Density-matrix bounds for HBP⁻ as the B–P bond stretches, (8e, 8o)

The model geometry is linear, with these bond lengths in Å: B–P 1.68; B–H 1.21. From there B–P is set to r = 1.4, 1.68, 2, 2.4, 2.9, 3.4 and 4.2 Å, the pieces moving rigidly. At each point H is the Coulomb Hamiltonian of 8 electrons in the 8 natural orbitals of a ¹A₁ CASSCF/def2-SVP solution, with 7 inner orbitals (5 a₁, 1 b₁, 1 b₂) kept full. This finite model is defined by its integrals in double precision, and its lower bounds say nothing about the continuum.

Orbitals at 1.68 Å (C2v labels; main atomic weights):
1 (a₁): σ(B–H); H 1s 51%, B 2p 33%
2 (a₁): σ(B–P); P 3p 61%, B 2s 26%
3 (b₁), 4 (b₂): π(B–P); P 3p 62%, B 2p 38%
5 (b₁), 6 (b₂): π*(B–P); B 2p 61%, P 3p 38%
7 (a₁): σ*(B–P, B–H); B 2s 52%, P 3p 23%
8 (a₁): σ*(B–P, B–H); B 2p 43%, H 1s 31%

E(r) is H's lowest singlet eigenvalue, in millihartree (mEh) from −365.839 hartree. The correlation energy will mean its depth below the restricted Hartree–Fock solution of H that is reached from Φ, the closed-shell determinant of these orbitals with most weight in that state. How do the lower bounds hold up along this path, and do MP2 or coupled cluster fall below them?

Energy bounds are rounded outwards (lower ones down, upper ones up), and MP2, CCSD and CCSD(T) energies towards E. The bounds' gaps, and the percentages that follow, come from the printed numbers.

⟨H⟩ is linear in the one- and two-electron density matrices (the moments), so its minimum under conditions that every state obeys is a lower bound, here certified in interval arithmetic. The minimizing moments are called the optimum. With annihilators a, occupations n = a†a and their total N, ⟨B†B⟩ ≥ 0 for any linear combination B of monomials aa (D), a†a† (Q) or a†a (G). For aaa (T1) or a†aa (T2), the three-electron terms cancel in ⟨B†B + BB†⟩ ≥ 0. The moments are spin-invariant, and obey the sum rules ⟨X(N − 8)⟩ = ⟨XS_z⟩ = 0 for X = 1 or a†a.

Full CI gives the trial state Ψ (¹A₁), which is numerically exact, so the gaps below are the lower bounds' own slack.
r | natural occupations | weight of Φ | correlation energy | E ≤
1.4 Å | 1.98 1.97 1.96 1.96 0.04 0.04 0.02 0.02 | 0.94 | 78.2 | 7.008
1.68 Å | 1.98 1.97 1.93 1.93 0.07 0.07 0.03 0.02 | 0.91 | 92.1 | −92.202
2 Å | 1.98 1.95 1.89 1.89 0.11 0.11 0.05 0.02 | 0.86 | 116 | −57.619
2.4 Å | 1.98 1.89 1.81 1.81 0.20 0.20 0.11 0.02 | 0.77 | 144 | 22.98
2.9 Å | 1.98 1.75 1.64 1.64 0.36 0.36 0.26 0.02 | 0.57 | 150 | 98.58
3.4 Å | 1.98 1.45 1.32 1.32 0.68 0.68 0.55 0.02 | 0.27 | 155 | 134.61
4.2 Å | 1.98 1.17 1.09 1.09 0.91 0.91 0.84 0.02 | 0.10 | 166 | 147.56

Lower bounds, with each gap as a share of the correlation energy:
r | DQ | DQG | DQG+T1 | DQG+T1+T2
1.4 Å | −403 (524%) | −3.18 (13%) | 4.07 (3.8%) | 6.679 (0.42%)
1.68 Å | −549 (496%) | −104.89 (14%) | −96.45 (4.6%) | −92.863 (0.72%)
2 Å | −673 (531%) | −74.01 (14%) | −64.68 (6.1%) | −59.063 (1.2%)
2.4 Å | −859 (612%) | 0.5 (16%) | 10.52 (8.7%) | 19.18 (2.6%)
2.9 Å | −1030 (752%) | 67.8 (21%) | 77.7 (14%) | 88.30 (6.9%)
3.4 Å | −1131 (817%) | 103.8 (20%) | 112.1 (15%) | 120.33 (9.2%)
4.2 Å | −1252 (843%) | 120.8 (16%) | 126.6 (13%) | 130.30 (10%)
mean seconds | 0.2 | 0.3 | 0.6 | 3.5

Next is the DQG optimum, uncertified. An eigenvalue is the least value of a condition's mean square over B with coefficients of norm 1 (– if above −10⁻⁵). At 2.9 Å and 3.4 Å another singlet is so close that the optimum may resemble a mixture of states.
r | DQG gap | largest difference from Ψ's occupations | T1 eigenvalue | T2 eigenvalue | gap closed by T1
1.4 Å | 10.188 | 0.0072 | −0.0099 | −0.014 | 71%
1.68 Å | 12.688 | 0.011 | −0.010 | −0.014 | 67%
2 Å | 16.391 | 0.019 | −0.013 | −0.017 | 57%
2.4 Å | 22.48 | 0.026 | −0.018 | −0.026 | 45%
2.9 Å | 30.78 | 0.048 | −0.036 | −0.047 | 32%
3.4 Å | 30.81 | 0.076 | −0.063 | −0.096 | 27%
4.2 Å | 26.76 | 0.075 | −0.063 | −0.15 | 22%

At 1.68 Å, Ψ has the leading weights |22220000⟩ 0.914, |22111100⟩ 0.019, |22022000⟩ 0.015 (digits are occupations of that point's natural orbitals, in order). The DQG optimum violates T1, for example on orbitals 1 [σ(B–H)], 2 [σ(B–P)] and 7, 8 [σ*(B–P, B–H)]. Take B₁ = a₈↑a₇↑a₂↑ and B₂ = a₈↑a₇↑a₁↑ (braces are anticommutators).
rounded mean of | Ψ | DQG
{B₁†, B₁} = n₂↑n₇↑n₈↑ + (1−n₂↑)(1−n₇↑)(1−n₈↑) = 1 − n₂↑ − n₇↑ − n₈↑ + n₂↑n₇↑ + n₂↑n₈↑ + n₇↑n₈↑ | 0.0030 | 0.0012
{B₂†, B₂} = n₁↑n₇↑n₈↑ + (1−n₁↑)(1−n₇↑)(1−n₈↑) | 0.0012 | 0.0002
{B₁†, B₂} = [n₇↑n₈↑ − (1−n₇↑)(1−n₈↑)]a†₂↑a₁↑ = −(1 − n₇↑ − n₈↑)a†₂↑a₁↑ | −0.0016 | −0.0043
In the last column the cross term's size exceeds the Cauchy–Schwarz limit √(0.0012×0.0002) = 0.0005. For B = B₁ + B₂, ⟨B†B + BB†⟩ = 0.0012 + 0.0002 − 2×0.0043 = −0.0072, against 0.0010 in Ψ. Alone, this 2×2 block gives E ≥ −104.24, closing 5.1% of the gap.

That optimum also violates T2, for example on orbitals 4 [π(B–P)] and 5, 6 [π*(B–P)]. Take B₁ = a†₅↓a₆↑a₄↓ and B₂ = a†₅↑a₆↑a₄↑.
rounded mean of | Ψ | DQG
{B₁†, B₁} = n₄↓(1−n₅↓)n₆↑ + (1−n₄↓)n₅↓(1−n₆↑) = n₅↓ − n₄↓n₅↓ + n₄↓n₆↑ − n₅↓n₆↑ | 0.0102 | 0.0038
{B₂†, B₂} = n₄↑(1−n₅↑)n₆↑ + (1−n₄↑)n₅↑(1−n₆↑) | 0.0046 | 0.0018
{B₁†, B₂} = −[n₆↑ + (1−n₆↑)]a†₄↓a†₅↑a₅↓a₄↑ = −a†₄↓a†₅↑a₅↓a₄↑ | −0.0030 | −0.0058
In the last column the cross term's size exceeds the Cauchy–Schwarz limit √(0.0038×0.0018) = 0.0026. For B = B₁ + B₂, ⟨B†B + BB†⟩ = 0.0038 + 0.0018 − 2×0.0058 = −0.0060, against 0.0088 in Ψ. Alone, this 2×2 block gives E ≥ −104.84, closing 0.4% of the gap.

At 3.4 Å, where the DQG gap is largest in mEh, Ψ has the leading weights |22220000⟩ 0.270, |22111100⟩ 0.108, |22022000⟩ 0.092. The DQG optimum violates T1, for example on orbitals 3 [π(B–P)], 5 [π*(B–P)] and 7 [σ*(B–P)]. Take B₁ = a₇↓a₇↑a₅↑ and B₂ = a₅↑a₃↓a₃↑.
rounded mean of | Ψ | DQG
{B₁†, B₁} = n₅↑n₇↑n₇↓ + (1−n₅↑)(1−n₇↑)(1−n₇↓) = 1 − n₅↑ − n₇↑ − n₇↓ + n₅↑n₇↑ + n₅↑n₇↓ + n₇↑n₇↓ | 0.479 | 0.525
{B₂†, B₂} = n₃↑n₃↓n₅↑ + (1−n₃↑)(1−n₃↓)(1−n₅↑) | 0.001 | 0.000
{B₁†, B₂} = [n₅↑ + (1−n₅↑)]a†₇↑a†₇↓a₃↓a₃↑ = a†₇↑a†₇↓a₃↓a₃↑ | −0.020 | −0.099
In the last column B₂ has a mean square of about zero, which by Cauchy–Schwarz leaves no room for such a cross term. For B = B₁ + 4B₂, ⟨B†B + BB†⟩ = 0.525 + 16×0.000 − 8×0.099 = −0.267, against 0.335 in Ψ. Alone, this 2×2 block gains next to nothing.

That optimum also violates T2, for example on orbitals 2 [σ(B–P)], 3 [π(B–P)], 5, 6 [π*(B–P)] and 7 [σ*(B–P)]. Take B₁ = a†₆↓a₇↑a₂↑ and B₂ = a†₆↓a₅↑a₃↑.
rounded mean of | Ψ | DQG
{B₁†, B₁} = n₂↑(1−n₆↓)n₇↑ + (1−n₂↑)n₆↓(1−n₇↑) = n₆↓ − n₂↑n₆↓ + n₂↑n₇↑ − n₆↓n₇↑ | 0.041 | 0.027
{B₂†, B₂} = n₃↑n₅↑(1−n₆↓) + (1−n₃↑)(1−n₅↑)n₆↓ | 0.040 | 0.011
{B₁†, B₂} = [(1−n₆↓) + n₆↓]a†₂↑a†₇↑a₅↑a₃↑ = a†₂↑a†₇↑a₅↑a₃↑ | −0.009 | −0.030
In the last column the cross term's size exceeds the Cauchy–Schwarz limit √(0.027×0.011) = 0.017. For B = B₁ + B₂, ⟨B†B + BB†⟩ = 0.027 + 0.011 − 2×0.030 = −0.022, against 0.063 in Ψ. Alone, this 2×2 block gains next to nothing.

At 4.2 Å, Ψ has the leading weights |22220000⟩ 0.103, |22111100⟩ 0.102, |21121010⟩ 0.089. The DQG optimum violates T1, for example on orbitals 2 [σ(B–P)], 4 [π(B–P)], 6 [π*(B–P)] and 7 [σ*(B–P)]. Take B₁ = a₇↓a₇↑a₄↑, B₂ = a₄↑a₂↓a₂↑ and B₃ = a₇↑a₆↑a₂↓.
rounded mean of | Ψ | DQG
{B₁†, B₁} = n₄↑n₇↑n₇↓ + (1−n₄↑)(1−n₇↑)(1−n₇↓) = 1 − n₄↑ − n₇↑ − n₇↓ + n₄↑n₇↑ + n₄↑n₇↓ + n₇↑n₇↓ | 0.327 | 0.462
{B₂†, B₂} = n₂↑n₂↓n₄↑ + (1−n₂↑)(1−n₂↓)(1−n₄↑) | 0.352 | 0.301
{B₃†, B₃} = n₂↓n₆↑n₇↑ + (1−n₂↓)(1−n₆↑)(1−n₇↑) | 0.052 | −0.003
{B₁†, B₂} = [n₄↑ + (1−n₄↑)]a†₇↑a†₇↓a₂↓a₂↑ = a†₇↑a†₇↓a₂↓a₂↑ | −0.329 | −0.346
{B₁†, B₃} = −[n₇↑ + (1−n₇↑)]a†₄↑a†₇↓a₆↑a₂↓ = −a†₄↑a†₇↓a₆↑a₂↓ | −0.104 | −0.031
{B₂†, B₃} = −[n₂↓ + (1−n₂↓)]a†₂↑a†₄↑a₇↑a₆↑ = −a†₂↑a†₄↑a₇↑a₆↑ | 0.106 | −0.012
The last column's −0.003 for B₃ is already impossible, and the cross terms make it worse. For B = B₁ + B₂ + 2B₃, ⟨B†B + BB†⟩ = 0.462 + 0.301 − 4×0.003 − 2×0.346 − 4×0.031 − 4×0.012 = −0.113, against 0.237 in Ψ. Alone, this 3×3 block gains next to nothing.

MP2, CCSD (iterated from the CISD amplitudes) and CCSD(T) are floating-point values for the same H, on the restricted Hartree–Fock solution that Φ relaxes to. A ? means that the printed bounds do not decide. Unmarked values lie above E.
r | HOMO–LUMO gap (hartree) | MP2 | CCSD | CCSD(T)
1.4 Å | 0.62 | 18.3 | 7.66 | 7.49
1.68 Å | 0.49 | −79.2 | −90.34 | −91.30
2 Å | 0.39 | −43.2 | −52.8 | −55.81
2.4 Å | 0.31 | 54.1 | 35.0 | 24.09
2.9 Å | 0.25 | 187.0 | 122.2 | 89.7 ?
3.4 Å | 0.20 | 245.9 | 179.6 | 133.16 ?
4.2 Å | 0.14 | 277.5 | 210.9 | 153.6
None of the values shown falls below a lower bound.

One point's lower bound and another's upper bound enclose E(4.2 Å) − E(1.68 Å), which the trial energies put at 239.762.
conditions | at least | at most | width over that
DQG | 120.8 − (−92.202) = 213.002 | 147.56 − (−104.89) = 252.45 | 16%
DQG+T1 | 126.6 − (−92.202) = 218.802 | 147.56 − (−96.45) = 244.01 | 11%
DQG+T1+T2 | 130.30 − (−92.202) = 222.502 | 147.56 − (−92.863) = 240.423 | 7.5%
DQG proves that 1.68 Å is the lowest of these points in this orbital space, whereas DQ cannot rule out 1.4 Å, 2 Å, 2.4 Å, 2.9 Å, 3.4 Å or 4.2 Å.